Closed-walk bounds for the Kitaev model on a three-coordinated hexagonal net, K = (1, 3, 2)

Spins 1/2, with their three Pauli matrices Γ, sit on an infinite three-coordinated hexagonal net. Its 3D cell has twelve sites (A1 to A12), and A6(−1,−1,0) is A6 shifted by (−1,−1,0) cells. Each cell's 18 bonds form three symmetry classes:
class 1, K₁ = 1: A1–A2, A3–A5, A4–A12, A6–A11, A7–A8, A9–A10 (making dimers)
class 2, K₂ = 3: A1–A3, A2–A5, A4–A6, A7–A9, A8–A10, A11–A12 (making dimers)
class 3, K₃ = 2: A1–A4, A2–A7, A3–A6(−1,−1,0), A5–A9(−1,0,0), A8–A12(0,0,1), A10–A11(0,−1,1) (making dimers)
A site uses a different Γ for each of its bonds in H = Σ K ΓᵢΓⱼ. Bound the ground-state energy per site, e, without assuming a flux sector.

Bounds are rounded outwards (lower ones down, upper ones up). Gaps come from the printed bounds.

Kitaev's mapping turns H into free Majorana fermions with conserved bond signs uᵢⱼ = −uⱼᵢ = ±1. For the best signs, e = −⟨|ε|⟩/2, averaged over the eigenvalues ε of Mᵢⱼ = iKuᵢⱼ. Row sums show |ε| ≤ 6. The moments μₙ = ⟨εⁿ⟩ count closed walks, and odd loops cancel against their reverses. Let w₁ be the mean product of iu around these loops, from −1 (π flux) to 1:
w₁: A1–A2–A5–A3, three squares a cell
With ΣK² = 14 at A1,
  μ₂ = 14
  μ₄ = 294 + 18w₁
  μ₆ = 7076 + 972w₁
  μ₈ = 182344 + 40248w₁

Cauchy–Schwarz gives e ≥ −√μ₂/2 ≥ −1.8709. An even polynomial that touches t = |ε| from above at 2 and 5 uses more:
  5900 + 2211t² − 68t⁴ + t⁶ − 6860t = (t − 2)²(t − 5)²(59 + 14t + t²) ≥ 0.
Averaging gives 6860⟨|ε|⟩ ≤ 23938 − 252w₁, which is at most 24190, at w₁ = −1. So e ≥ −2419/1372 > −1.7632.

For a trial sector, take u = 1 along each bond as listed, but −1 on A1–A3 and A8–A10, repeated in every cell. Then w₁ = −1, and this sector has μ₄ = 276 and μ₆ = 6104. Hölder's inequality gives e ≤ −√(μ₂³/μ₄)/2 ≤ −1.5765, and polynomials under |ε| of degree 8, 12, 16, 20 and 32 give −1.6927, −1.7254, −1.7369, −1.7411 and −1.7436. An uncertified band sum is −1.7438.

Any even polynomial above |ε| on [0, 6] bounds e from below once every loop is given its worst flux. A linear program picks one of each degree, and Sturm's theorem checks it. The last two columns describe the uncertified optimum, and like the gap they use the loop relations.
degree | loop types | e ≥ | with loop relations | relative gap to −1.7436 | touches at t | w₁
2 | 0 | −1.8709 | −1.8709 | 7.3% | 3.7 | –
4 | 1 | −1.8069 | −1.8069 | 3.6% | 3.2, 6.0 | −1
6 | 1 | −1.7597 | −1.7597 | 0.92% | 2.2, 4.8 | −1
8 | 1 | −1.7541 | −1.7541 | 0.60% | 2.1, 4.6, 6.0 | −1
10 | 2 | −1.7471 | −1.7471 | 0.20% | 1.7, 3.7, 5.0 | −1
12 | 3 | −1.7461 | −1.7461 | 0.14% | 1.7, 3.6, 4.9, 6.0 | −1
14 | 7 | −1.7449 | −1.7447 | 0.063% | 1.5, 3.0, 4.3, 5.1 | −1
16 | 17 | −1.7446 | −1.7444 | 0.046% | 1.5, 2.9, 4.2, 5.0, 6.0 | −1
18 | 34 | −1.7443 | −1.7441 | 0.029% | 1.4, 2.6, 3.7, 4.6, 5.1 | −1
20 | 93 | −1.7443 | −1.7440 | 0.023% | 1.4, 2.5, 3.6, 4.6, 5.1, 6.0 | −1
The 2844 loop relations at degree 20 are among the linear inequalities that follow when two loops' signs fix that of a third.

The best lower bound is the table's entry for degree 20 with loop relations, from a separate polynomial that isn't printed. So −1.7440 ≤ e ≤ −1.7436. At degree 20 with the loop relations, w₁ ≥ −0.98 would force e ≥ −1.7435, so over 99% of those squares have π flux.